The mixture A₅B₅C in a two-dimensional trap, with Gaussian forces

Five bosons A of mass 6, five bosons B of mass 4 and one particle C of mass 3 move in ℝ², each with p²/2m + ½mx² (ħ = ω = 1). A pair at distance r has V = −0.5 exp(−r²) for AA, V = −exp(−r²) for AB, V = −0.5 exp(−r²) for AC, V = −0.5 exp(−r²) for BB and V = 2 exp(−r²) for BC. E is the ground-state energy.

Bounds, including those on the pairs' levels, are rounded outwards (lower ones down, upper ones up). The gap and percentages come from the printed numbers.

The total mass is 30 + 20 + 3 = 53. Post's identity makes H − 1 a sum of pair terms ½wp² + ½kr² + V, with k = mm′/53 and w = (m + m′)²/(53mm′). Bazley's projection certifies their levels.
pair | number | k | w | √(wk) | first order | level ≥
AA | 10 | 36/53 | 4/53 | 0.2264 | 0.2264 − 0.3750 | −0.1647
AB | 25 | 24/53 | 25/318 | 0.1887 | 0.1887 − 0.7059 | −0.5922
AC | 5 | 18/53 | 9/106 | 0.1698 | 0.1698 − 0.3333 | −0.1927
BB | 10 | 16/53 | 4/53 | 0.1509 | 0.1509 − 0.3333 | −0.2142
BC | 5 | 12/53 | 49/636 | 0.1321 | 0.1321 + 1.2632 | 0.5873
So E ≥ 1 − 10 × 0.1647 − 25 × 0.5922 − 5 × 0.1927 − 10 × 0.2142 + 5 × 0.5873 = −15.6210.

The internal kinetic energy of A₅ and B₅ can be reshared, since any normalized mix of pᵢ − P/N, pⱼ − P′/N′ and two species' relative momentum is conjugate to r, with P and P′ their total momenta. A share s from N bosons of total mass M gives like pairs w = 4s/M, and n unlike pairs √w = Σ√(s(N − 1)²/Mn) + √((M + M′)²/53MM′n). A gives 0.413 (was 30/53) to AA, 0.531 (was 20/53) to AB and 0.056 (was 3/53) to AC; B gives 0.646 (was 30/53) to AB, 0.335 (was 20/53) to BB and 0.019 (was 3/53) to BC (0.55 s to optimize).
pair | w, rounded down | √(wk) | first order | level ≥
AA | 0.413 × 2/15 ≥ 0.055066 | 0.1934 | 0.1934 − 0.3892 | −0.2113
AB | [√(0.531 × 8/375) + √(0.646 × 4/125) + √(1/318)]² ≥ 0.093812 | 0.2061 | 0.2061 − 0.6872 | −0.5576
AC | [√(0.056 × 8/75) + √(121/2650)]² ≥ 0.084663 | 0.1696 | 0.1696 − 0.3335 | −0.1931
BB | 0.335 × 1/5 ≥ 0.067000 | 0.1422 | 0.1422 − 0.3399 | −0.2293
BC | [√(0.019 × 4/25) + √(529/15900)]² ≥ 0.056424 | 0.1130 | 0.1130 + 1.3340 | 0.5669
Now E ≥ 1 − 10 × 0.2113 − 25 × 0.5576 − 5 × 0.1931 − 10 × 0.2293 + 5 × 0.5669 = −15.4770.

From above take exp(−½Σar²), with a = 0.99 for AA, 0.91 for AB, 0.33 for AC, 0.56 for BB and −0.15 for BC. A pair has ⟨r²⟩ = R and ⟨exp(−r²)⟩ = (1 + R)^(−1), where R is its resistance in a network of conductances a. Modes within A have stiffness 5 × 0.99 + 5 × 0.91 + 1 × 0.33 = 9.83 and within B have stiffness 5 × 0.91 + 5 × 0.56 − 1 × 0.15 = 7.2. Energies are rounded up.
pair | R | (1/2)a(1/m + 1/m′) | (1/2)kR | ⟨V⟩ | all such pairs
AA | 2/9.83 ≈ 0.20346 | 0.1650 | 0.0691 | −0.4154 | −1.8130
AB | (4/5)/9.83 + (4/5)/7.2 + 1/21.38 ≈ 0.2393 | 0.1896 | 0.0542 | −0.8069 | −14.0775
AC | (4/5)/9.83 + 1/0.8744 ≈ 1.225 | 0.0825 | 0.2081 | −0.2247 | 0.3295
BB | 2/7.2 ≈ 0.27778 | 0.1400 | 0.0420 | −0.3913 | −2.0930
BC | (4/5)/7.2 + 1/0.7884 ≈ 1.3795 | −0.0437 | 0.1562 | 0.8406 | 4.7655
With the centre of mass, E ≤ −11.8885.

So −15.4770 ≤ E ≤ −11.8885. The gap 3.5885 is 11% of the trial state's Σ|⟨V⟩| = 33.6, and resharing closed 4% of Post's. Gaussians of the unrounded widths overshoot the reshared levels by totals of 0.0032 for AA, 0.0233 for AB, 1.0553 for AC, 0.0060 for BB and 2.2518 for BC, leaving 0.2489 for the trial state's extra kinetic energy and rounding. Attraction wins, as E is below the free 11. Without the trap this state has internal energy −17.176 or less, so some of the atoms bind by themselves.

Changing only AB gives:
V for AB | A's share to AB | Post | reshared | upper
exp(−r²) | 0.133 | 16.786 | 17.424 | 21.873
−0.5 exp(−r²) | 0.412 | −5.499 | −5.463 | −1.987
−2 exp(−r²) | 0.673 | −36.909 | −36.253 | −32.553